Quantum free energy of scalar vibrations on a three-dimensional net with coordination 2, 3, 4 and 6 at T = 1/4

The infinite net has sites A to E in each cell (r₁,r₂,r₃). The bonds are A–A(0,0,1), A–B, B–B(0,0,1), B–C, B–D, B–E(0,−1,0), C–E(−1,0,0), D–D(0,0,1), D–E and their translates, where a bare letter means cell 0. Each site has one displacement u, with mass 1 on A, B, C, E and 4 on D. Bonds have energy ½κ(u − u′)², with κ = 1 on every bond. With ħ and Boltzmann's constant 1, bound W, the excess of the quantum over the classical free energy per mode.

Bounds are rounded outwards (lower ones down, upper ones up), and the gaps between them come from the printed numbers.

W is the mean of g = T ln(sinh y/y), y = 2√x, over the eigenvalues x = ω² of D, the matrix of force constants with each row divided by the mass of its site. As a sum of T ln(1 + x/ν²) over Matsubara frequencies ν, g(x) has derivatives of alternating sign. The absolute entries of D map the site weights (1, 4, 1, 1, 1) to (9, 36, 7, 11/4, 9), at most 9 times as much, so x ≤ 9.

Site A has three springs to mass 1, so Dᵢᵢ = 3 and (D²)ᵢᵢ = 3² + 3×1 = 12.
Site B has one spring to mass 4 and five springs to mass 1, so Dᵢᵢ = 6 and (D²)ᵢᵢ = 6² + 1/4 + 5×1 = 165/4.
Site C has two springs to mass 1, so Dᵢᵢ = 2 and (D²)ᵢᵢ = 2² + 2×1 = 6.
Site D has two springs to mass 4 and two springs to mass 1, so Dᵢᵢ = 1 and (D²)ᵢᵢ = 1² + 2×1/16 + 2×1/4 = 13/8.
Site E has one spring to mass 4 and two springs to mass 1, so Dᵢᵢ = 3 and (D²)ᵢᵢ = 3² + 1/4 + 2×1 = 45/4.

For k = 0, 1, …, the moments mₖ = ⟨xᵏ⟩ begin 1, 3, 577/40, 3477/40, 377347/640, 548527/128, 166460069/5120. The means of (9 − x)xᵏ begin 6, 503/40, 429/10, 123341/640, 40843/40, 31009651/5120.

A Gauss, Radau or Lobatto rule replaces the spectrum by a few weighted nodes with the same moments up to order K, fixing none, one or both ends of x's range as nodes. The others are the roots of a polynomial that is orthogonal under the weight which vanishes at those ends. The rule integrates a Hermite interpolant of g, whose remainder has one sign, so rules with a node at 0 give lower bounds and the others upper bounds.
K = 1: Lobatto gives (2/3) g(0) + (1/3) g(9), so W ≥ 0.292.
   Gauss gives g(3), so W ≤ 0.382.
K = 2: Radau gives (217/577) g(0) + (360/577) g(577/120), so W ≥ 0.345.
   Radau gives 0.8690 g(503/240) + (217/1657) g(9) ≈ 0.247 + 0.115, so W ≤ 0.362.
K = 3: Lobatto gives 0.2571 g(0) + 0.65958 g(1716/503) + 0.08331 g(9) ≈ 0 + 0.27926 + 0.07321, so W ≥ 0.3524.
   Gauss, from the roots of 8680x² − 69840x + 84311, gives 0.7011 g(1.479) + 0.2989 g(6.567) ≈ 0.1477 + 0.2091, so W ≤ 0.3568.
K = 4: Radau, from the roots of 1348976x² − 13181976x + 24296755, gives 0.1733 g(0) + 0.6280 g(2.465) + 0.1987 g(7.307) ≈ 0 + 0.2042 + 0.1503, so W ≥ 0.3545.
   Radau, from the roots of 2541296x² − 15791472x + 14926027, gives 0.5818702 g(1.16278) + 0.3646024 g(5.05116) + 0.05352735 g(9) ≈ 0.09913 + 0.20953 + 0.04704, so W ≤ 0.3557.

Gaps are relative to the last row's midpoint, W ≈ 0.355, and K = 9 is skipped.
K | W ≥ | W ≤ | gap/W
5 | 0.35502 | 0.35538 | 0.10%
6 | 0.355219 | 0.355312 | 0.026%
7 | 0.355255 | 0.355285 | 0.0085%
8 | 0.3552689 | 0.3552779 | 0.0025%
10 | 0.35527260 | 0.35527354 | 0.00026%
11 | 0.35527294 | 0.35527326 | 9.0×10⁻⁵%
These rules and 16 exact moments took 0.2 s. The Wigner–Kirkwood series begins 1/2 − 577/1800 + 2318/4725 − 377347/378000 ≈ −0.3282, with growing terms from the second on. Over a range of T, K = 8 gives:
T | W ≥ | W ≤
1 | 0.120417 | 0.120418
1/2 | 0.220282 | 0.220283
1/4 | 0.355268 | 0.355278
1/8 | 0.49166 | 0.49200
1/16 | 0.6005 | 0.6021

The derivatives of √x and ln x alternate too, so the K = 11 rules put the zero-point energy per mode at 0.7952 ≤ ⟨ω⟩/2 ≤ 0.7981. For the classical free energy T⟨ln(ω/T)⟩ they give only the upper bound 0.4388, since the lower rule has a node at ω = 0.